Smearing bounds for an electron gas in two bands

Point charges Z fill space on a rigid background of charge density −3/(4πr_s³), with Coulomb forces, in Hartree units. We bound the ground-state energy per particle, ε, at r_s = 0.3, 1.5, 30 and 60.

Species | Fixed share | Z | Principal masses | Statistics
A | 0.9 | 1 | 1, 1, 20 | Fermi, twelve flavours
B | 0.1 | 1 | 2, 2, 40 | Fermi, two flavours

Bounds are rounded outwards (lower ones down, upper ones up), and each species' trial energy is rounded up. Gaps come from the printed numbers.

Following Lieb and Narnhofer, smear each charge over a radius R, with a share Q(y) of it within yR. By Newton's theorem that lowers the repulsion, and with the self-energies Z²α/R added the electrostatic energy is positive. Here α = (1 + ∫₀¹Q²/y² dy)/2. The background costs ZβR²/(2r_s³) more, with β = ∫₀¹y² dQ. The best R = r_s∛(Zα/β) bounds the potential energy by −cZ^(5/3)/r_s, where c = (3/2)∛(α²β).

(a) The density ∝ y³(1 + y)(1 − y⁵) has Q = (154/125)y⁶ + (132/125)y⁷ − (84/125)y¹¹ − (77/125)y¹², so Q²/y² = (23716/15625)y¹⁰ + (40656/15625)y¹¹ + (17424/15625)y¹² − (25872/15625)y¹⁵ − (45892/15625)y¹⁶ − (20328/15625)y¹⁷ + (7056/15625)y²⁰ + (12936/15625)y²¹ + (5929/15625)y²². Then 2α = 1 + 2156/15625 + 3388/15625 + 17424/203125 − 1617/15625 − 45892/265625 − 3388/46875 + 336/15625 + 588/15625 + 5929/359375 = 11128859/9530625, and β = 231/250 + 308/375 − 924/1625 − 66/125 = 253/390. So ∛(α/β) = 0.9655 and c ≤ 0.9071.

(b) The density ∝ y²(1 + 2y³)(1 − y) has Q = (36/11)y⁵ − (30/11)y⁶ + (45/11)y⁸ − (40/11)y⁹, so Q²/y² = (1296/121)y⁸ − (2160/121)y⁹ + (900/121)y¹⁰ + (3240/121)y¹¹ − (5580/121)y¹² + (2400/121)y¹³ + (2025/121)y¹⁴ − (3600/121)y¹⁵ + (1600/121)y¹⁶. Then 2α = 1 + 144/121 − 216/121 + 900/1331 + 270/121 − 5580/1573 + 1200/847 + 135/121 − 225/121 + 1600/2057 = 2503773/2059057, and β = 180/77 − 45/22 + 36/11 − 360/121 = 999/1694. So ∛(α/β) = 1.010 and c ≤ 0.9028.

(c) The density ∝ y²(1 + 5y) has Q = (6/31)y⁵ + (25/31)y⁶, so Q²/y² = (36/961)y⁸ + (300/961)y⁹ + (625/961)y¹⁰. Then 2α = 1 + 4/961 + 30/961 + 625/10571 = 11570/10571, and β = 30/217 + 75/124 = 645/868. So ∛(α/β) = 0.9031 and c ≤ 0.9090.

The uniform ball has α = β = 3/5 and c = 9/10, the best of these. Ideal Fermi seas, with the masses' geometric mean, bound the kinetic energy by (0.9 × 0.11492 + 0.1 × 0.043850)/r_s² = 0.10781/r_s². From above, fermions take the best of a Fermi sea, a polarized one and a polarized determinant of Gaussians on a bcc lattice. The species are either mixed but independent, or apart in neutral domains, and the table has each one's energy per particle.

r_s | 0.3 | 1.5 | 30 | 60
ε ≥, (a) | −1.826 | −0.5569 | −0.03012 | −0.01509
ε ≥, (b) | −1.812 | −0.5540 | −0.02998 | −0.01502
ε ≥, (c) | −1.833 | −0.5581 | −0.03019 | −0.01513
ε ≥, uniform balls | −1.803 | −0.5521 | −0.02989 | −0.01498
A mixed | 0.598 (sea) | −0.0848 (sea) | −0.02167 (crystal) | −0.01188 (crystal)
B mixed | −0.106 (sea) | −0.1274 (crystal) | −0.01217 (crystal) | −0.00633 (crystal)
ε ≤, mixed | 0.528 | −0.0890 | −0.02072 | −0.01132
A apart | 0.666 (sea) | −0.0860 (sea) | −0.02232 (crystal) | −0.01226 (crystal)
B apart | 0.983 (sea) | −0.1787 (polarized) | −0.02452 (crystal) | −0.01304 (crystal)
ε ≤, apart | 0.698 | −0.0952 | −0.02254 | −0.01233
best gap/(0.9/r_s) | 78% | 76% | 25% | 18%